Temple and Schur bounds for Fe₄ as a sulfide-bridged chain

Sites 1, 4 are Fe³⁺ (s = 5/2); sites 2, 3 are Fe²⁺ (s = 2). H = Σ J Sᵢ·Sⱼ over 3 bonds (model values, cm⁻¹):
J = 170 on 1–2
J = 150 on 3–4
J = 100 on 2–3
Bound E(S), the lowest energy of total spin S, and find the ground state's spin.

Bounds are rounded outwards (lower ones down, upper ones up), and the squared elements w and the terms of Schur's sum are rounded up. Errors and differences come from the printed numbers.

With S(…) summing spins, H is H₀ = 170 S₁·S₂ + 150 S₃·S₄ plus V = 100 S₂·S₃. If S(1,2) and S(3,4) have spins a and b, H₀ has Kambe's levels ε = 85 a(a+1) + 75 b(b+1) − 2360. Also 100 S₂·S₃ ≥ −100×2×(2 + 1) = −600.

By Weyl, a sector's nth level is at least its nth ε − 600; ρ is this bound for n = 2. Its first Kambe state has ⟨H⟩ = η ≥ E, where each bond of V adds J × projection factors × the dot product of the groups it joins. V's squared elements w to other states follow from 6j symbols, and only nonzero ones are listed. Temple gives E ≥ η − Σw/(ρ − η) if η < ρ. The Schur complement gives E ≥ L if L < ρ and Σ w/(ε − 600 − L) ≤ η − L.

S = 0, 5 multiplets: (a, b) = (1/2, 1/2) at ε = −2240, (3/2, 3/2) at −1760, (5/2, 5/2) at −960, (7/2, 7/2) at 160, …
  η = −2240 + 100×(−4/3)×(−4/3)×(−3/4) = −7120/3, between −2373.4 and −2373.3, and ρ = −2360.
  To (3/2, 3/2) at −1760: w = 100²×98/9 < 108889
  Temple: E ≥ −2373.4 − 108889/13.3 ≥ −10561, worse than Weyl's −2840.
  Schur: L = −2697 works, as 108889/337 ≤ 323.2 ≤ 323.6.

S = 1, 13 multiplets: (a, b) = (1/2, 1/2) at ε = −2240, (1/2, 3/2) at −2015, (3/2, 1/2) at −1985, (3/2, 3/2) at −1760, …
  η = −2240 + 100×(−4/3)×(−4/3)×(1/4) = −19760/9, between −2195.6 and −2195.5, and ρ = −2615.
  To (1/2, 3/2) at −2015: w = 100²×224/81 < 27655
  To (3/2, 1/2) at −1985: w = 100²×224/81 < 27655
  To (3/2, 3/2) at −1760: w = 100²×490/81 < 60494
  Temple fails, as η ≥ ρ.
  Schur: L = −2744 works, as 27655/129 + 27655/159 + 60494/384 ≤ 214.4 + 174 + 157.6 = 546 ≤ 548.4.

S = 2, 18 multiplets: (a, b) = (1/2, 3/2) at ε = −2015, (3/2, 1/2) at −1985, (3/2, 3/2) at −1760, (1/2, 5/2) at −1640, …
  η = −2015 + 100×(−4/3)×(2/15)×(3/4) = −6085/3, between −2028.4 and −2028.3, and ρ = −2585.
  To (3/2, 1/2) at −1985: w = 100²×49/9 < 54445
  To (3/2, 3/2) at −1760: w = 100²×28/225 < 1245
  To (1/2, 5/2) at −1640: w = 100²×64/25 = 25600
  To (3/2, 5/2) at −1385: w = 100²×98/25 = 39200
  Temple fails, as η ≥ ρ.
  Schur: L = −2686 works, as 54445/101 + 1245/326 + 25600/446 + 39200/701 ≤ 539.1 + 3.9 + 57.4 + 56 = 656.4 ≤ 657.6. Weyl's −2615 is better.

S = 3, 20 multiplets: (a, b) = (3/2, 3/2) at ε = −1760, (1/2, 5/2) at −1640, (5/2, 1/2) at −1560, (3/2, 5/2) at −1385, …
  η = −1760 + 100×(2/15)×(2/15)×(9/4) = −1756, and ρ = −2240.
  To (1/2, 5/2) at −1640: w = 100²×28/5 = 56000
  To (5/2, 1/2) at −1560: w = 100²×28/5 = 56000
  To (3/2, 5/2) at −1385: w = 100²×64/625 = 1024
  To (5/2, 3/2) at −1335: w = 100²×64/625 = 1024
  To (5/2, 5/2) at −960: w = 100²×1296/625 = 20736
  Temple fails, as η ≥ ρ.
  Schur: L = −2393 works, as 56000/153 + 56000/233 + 1024/408 + 1024/458 + 20736/833 ≤ 366.1 + 240.4 + 2.6 + 2.3 + 24.9 = 636.3 ≤ 637. Weyl's −2360 is better.

Diagonalization certifies −2528.448 ≤ E(0) ≤ −2528.447. Errors from that upper end, relative to η − E ≈ −2373.3 + 2528.447 = 155.147, with Schur and Ritz keeping the lowest Kambe states exactly:
  Weyl: ≥ −2840 (201%)
  Temple: ≥ −10561 (5177%)
  1 state: ≥ −2697 (109%), ≤ −2373.3 (100%)
  2 states: ≥ −2533.9 (3.5%), ≤ −2518 (6.7%)
  3 states: ≥ −2528.472 (0.016%), ≤ −2528.29 (0.10%)
Second-order perturbation theory, −2373.3 − 108889/480 ≈ −2600, is too low by 46% of η − E.

For other spins Weyl gives E(4) ≥ −1985 from (3/2, 5/2), E(5) ≥ −1560 from (5/2, 5/2), E(6) ≥ −1035 from (5/2, 7/2), and no less for the rest. That leaves S = 0, 1 and 2 open. With every sector diagonalized, E(0) ≤ −2528.447 and any other spin has E ≥ −2472.5, so 0 is lowest, by at least 55.947 cm⁻¹.